Is there a gap in a qutrit chain with the moves 02 ↔ 12 ↔ 22 and 11 ↔ 21?

Each site of an infinite chain has the states |0⟩, |1⟩, |2⟩, and H = Σhᵢ, where hᵢ acts on 2 consecutive sites as P₁ + P₂ + P₃, with orthogonal projectors on
P₁: 3|02⟩ − |12⟩ + 2|22⟩
P₂: |11⟩ − 2|21⟩
P₃: the span of |01⟩, |10⟩, |20⟩
Bound Δ, the infimum of the positive spectrum over all finite defects and domain walls between zero-energy states.

All bounds are rounded outwards (lower ones down, upper ones up). The percentage width comes from the printed bounds, as does the percentage after “at least”, which is rounded down.

Up to period 3, the repeating pattern on which no term acts is 0.

Upper bounds. H maps a finite defect in such patterns only to other shapes and positions of it, and any positive level among these is at least Δ. A search of hundreds of defects for low levels gave these examples:
- …000 1 000… cannot move. On it H = 2.
- …000 2 000… reaches more than 1000 shapes. Keeping 3, 10, 40, 200, 1000 of them, always adding the narrowest neighbour (widths up to 2, 4, 5, 6, 8), and minimizing ⟨H²⟩/⟨H⟩, which ignores zero modes, gives Δ ≤ 1.37, 1.25, 1.22, 1.21, 1.21.

On 3 sites, h₁+h₂ splits the strings on which it acts into connected classes:
001 (and 2 more with this spectrum): 1
the 9 strings connected to 002: characteristic polynomial x(x − 1)²(14x² − 28x + 5)(686x⁴ − 2744x³ + 3381x² − 1274x + 81), eigenvalues 0, 0.0792, (14 − 3√14)/14, 0.527, 1 (×2), …
010 (and 2 more with this spectrum): 2
011 021 111 121 211 221: [[84,−28,0,0,0,0], [−28,101,0,−15,0,30], [0,0,28,−28,−28,0], [0,−15,−28,61,0,−10], [0,0,−28,0,70,−28], [0,30,0,−10,−28,76]]/70, characteristic polynomial x(x − 1)²(x − 2)(5x² − 10x + 4), eigenvalues 0, (5 − √5)/5, 1 (×2), (5 + √5)/5, 2
020 120 220: [[23,−3,6], [−3,15,−2], [6,−2,18]]/14, eigenvalues 1 (×2), 2
110 210: [[6,−2], [−2,9]]/5, eigenvalues 1, 2

A short certificate, checked exactly, is M = 0.5{h₁,h₂} + 0.2{h₂,h₃} + 0.3{h₃,h₄} + 0.8{h₁,h₃} + 0.2{h₂,h₄} + {h₁,h₄} + ΣᵢΣ_P aᵢ(P) Pᵢ ≥ 0, where h = ΣP:
projector | a₁, a₂, a₃, a₄ | 1 − Σa
P₁ | −0.2, 0.4, 0.25, 0.23 | 0.32
P₂ | 0.15, 0.35, 0.15, 0.03 | 0.32
P₃ | 0.2, 0.2, 0.27, 0.01 | 0.32
The anticommutators have total weight 1 at each distance up to 3, as in H², and farther terms commute and have products ≥ 0. So the translates of M add up to at most H² − 0.32H, and Δ ≥ 0.32.

Lower bounds. Let εₘ be the least nonzero level of m consecutive terms with open ends. Terms more than 1 apart commute, so their products are ≥ 0, and ‖h‖ ≤ 1. Squaring the block and adding its translates, as Knabe did, then gives Δ ≥ (mεₘ − 1)/(m − 1), which no length below makes positive. Gosset and Mozgunov's weights j(m + 1 − j) on the terms give (35/32)(ε₅ − 1/7) at m = 5. More flexibly, a semidefinite program makes Σᵢⱼhᵢhⱼ/(m − |i − j|) − γΣhᵢ/m + Y⊗1 − 1⊗Y ≥ 0 on the block, where Y acts on the excited states of m − 1 terms, within each class of strings that they connect. Over all translates Y cancels and only distant products are missing, so H² ≥ γH and Δ ≥ γ.
m | largest matrix | εₘ ≥ | in the class of | Gosset–Mozgunov | unknowns in Y | γ | seconds
2 | 9 | 0.0791 | 002 | none | 5 | fails (≈ −0.39) | 0.02
3 | 27 | 0.1575 | 0002 | none | 66 | 0.359 | 0.08
4 | 81 | 0.1982 | 00002 | none | 598 | 0.474 | 0.4
5 | 243 | 0.1982 | 000002 | 0.0605 | 5396 | 0.505 | 37

What mattered at m = 4. Each version of that inequality is limited by a worst block state (uncertified), whose products at distance 0, 1, … add up to about the best γ, in units of its energy. With Y = 0 it has ≈0, ≈0, 50, 50% of its energy on successive terms, whereas Y forces equal shares.
version | % of its energy in the leading parts of h | products by distance | γ
Y = 0 | P₁: 50, P₃: 50 | 1.000, −1.069, ≈0, ≈0 | none
no products beyond distance 1 | P₂: 50, P₁: 32, P₃: 18 | 1.000, −0.802 | 0.197
full | P₂: 50, P₁: 33, P₃: 17 | 1.000, −0.746, 0.169, 0.052 | 0.474

So 0.505 ≤ Δ ≤ 1.21, a width of 58% of the upper bound. The level ε₅ ≤ 0.1983, with ≈0, ≈0, ≈0, 50, 50% of its energy on successive terms, lies at least 60% below Δ: the ends put it inside the bulk gap.